Lower bounds from smaller clusters, for an exciton on a neutral donor with hole mass 1 and electron mass 50

Four point charges move in continuous three-dimensional space, with H = Σ pᵢ²/2mᵢ + Σᵢ<ⱼ qᵢqⱼ/rᵢⱼ and ħ = 1. Particles 1 to 4 have charges +1, −1, −1, +1 and masses ∞, 50, 50, 1. E is the bottom of the spectrum, with identical particles symmetric in space. Labels such as 12 name groups of particles. Bound E by splitting H.

Bounds are rounded outwards (lower ones down, upper ones up). Gaps, and percentages of them, come from the printed numbers.

If H is split into pieces, E is at least the sum of their ground energies. An attraction −g/r with kinetic energy νk²/2, where the momentum k is conjugate to the separation, has the ground energy −g²/(2ν). An isolated pair has ν = 1/mᵢ + 1/mⱼ:
attracting pairs | g | ν | energy alone
12, 13 | 1 | 0.02 | −25
24, 34 | 1 | 1.02 | −0.4902

Drop the repulsions (14, 23) and divide each particle's kinetic energy equally among its attractions. Rounded down, the pairs get ν₁₂ = ν₁₃ = 0.01; ν₂₄ = ν₃₄ = 0.51, so E ≥ −½[2 × 1/0.01 + 2 × 1/0.51] ≥ −101.961. Better, particle 2 gives all to 12; 3 gives all to 13; 4 gives 0.5 to 24 and 0.5 to 34. Then ν₁₂ = ν₁₃ = 0.02; ν₂₄ = ν₃₄ = 0.5, and E ≥ −½[2 × 1/0.02 + 2 × 1/0.5] = −52.000. Letting each k mix in the other particles' momenta was found to gain under 2%.

A triple can also keep part of a repulsion. Each takes a positive part of the kinetic form, which fixes its three ν (rounded here, with their shares of the isolated values; the rest of each is spent in triples that lack that pair). Its energy is at least inf (hφ)/φ for its Hamiltonian h and any φ > 0 (Barta). Here log φ is a polynomial of 255 terms in compactified distances, and Bernstein expansions verify the infimum. With optimized shares:
123: potential −0.962/r₁₂ − 0.962/r₁₃ + 1/r₂₃, with ν₁₂ = 0.01903 (95%), ν₁₃ = 0.01903 (95%), ν₂₃ = 0.03785 (95%). Its pair 12 alone would have −24.32, and the triple is above −25.2445.
124 (and likewise 134): potential −0.038/r₁₂ − 1/r₂₄ + 0.5/r₁₄, with ν₁₂ = 0.0009684 (4.8%), ν₂₄ = 0.5026019 (49%), ν₁₄ = 0.4999694 (50%). Its pair 24 alone would have −0.9948, and the triple is above −1.6938, by a smaller φ of 107 terms.
No attraction goes to 234. So E ≥ −25.2445 − 2 × 1.6938 ≥ −28.633.

Alternatively, keep all six forces. At each distance R of its nuclei, a hydrogen molecule's electrons lie above the clamped curve W(R), which includes 1/R and is bounded below separately. Let −ε(s) be the resulting lower bound on the nuclear motion sk²/2 + W, so that ε(0) = 1.1746. Let 2 and 3 play the molecule's electrons, with an inverse mass of at least a = 0.02, and keep only the relative motion of 1 and 4, whose inverse masses, rounded down, add up to ν = 1. Scaling gives s = ν/a ≥ 50, and E ≥ −ε/a = −1.0118/0.02 ≥ −50.590. The value ε = 1.0118 isn't set by the well, but is all that is proved about W beyond R = 170.

From above, 200 correlated Gaussians give E ≤ −26.884, in ball arithmetic. Relative to that energy:
pieces | E ≥ | gap | seconds
pairs, equal shares | −101.961 | 279% | –
pairs, tuned shares | −52.000 | 93% | –
triples | −28.633 | 6.5% | 180
one hydrogen molecule | −50.590 | 88% | –
Thus −28.633 ≤ E ≤ −26.884, from the row for triples. Triples close 93% of the gap that pairs leave.

The rest is uncertified. The triples' own trial energies add up to −27.054, so up to about 90% of their gap comes from bounding them, and the rest from the splitting. With the repulsions dropped, the best triples would give about −51.8. In the Gaussian state the repulsion is 0.991 (14) and 15.6 (23), or 66% of the pairs' gap of 25.116. Each triple's mean in that state exceeds its bound. The last column is the loss, relative to |E|, of the best splitting without that triple and its copies.
triple | mean | excess, over all copies | loss without it
123 | −25.0632 | 0.1813 | 86%
124 (×2) | −0.9108 | 1.5660 | 4.3%

The relaxations' optimal ⟨1/r⟩, beside the Gaussian state's:
pairs | coupling | triples' optimum | Gaussians
12, 13 | −1 | 34 | 34.2
14 | +1 | 0.85 | 0.991
23 | +1 | 14 | 15.6
24, 34 | −1 | 1.1 | 0.991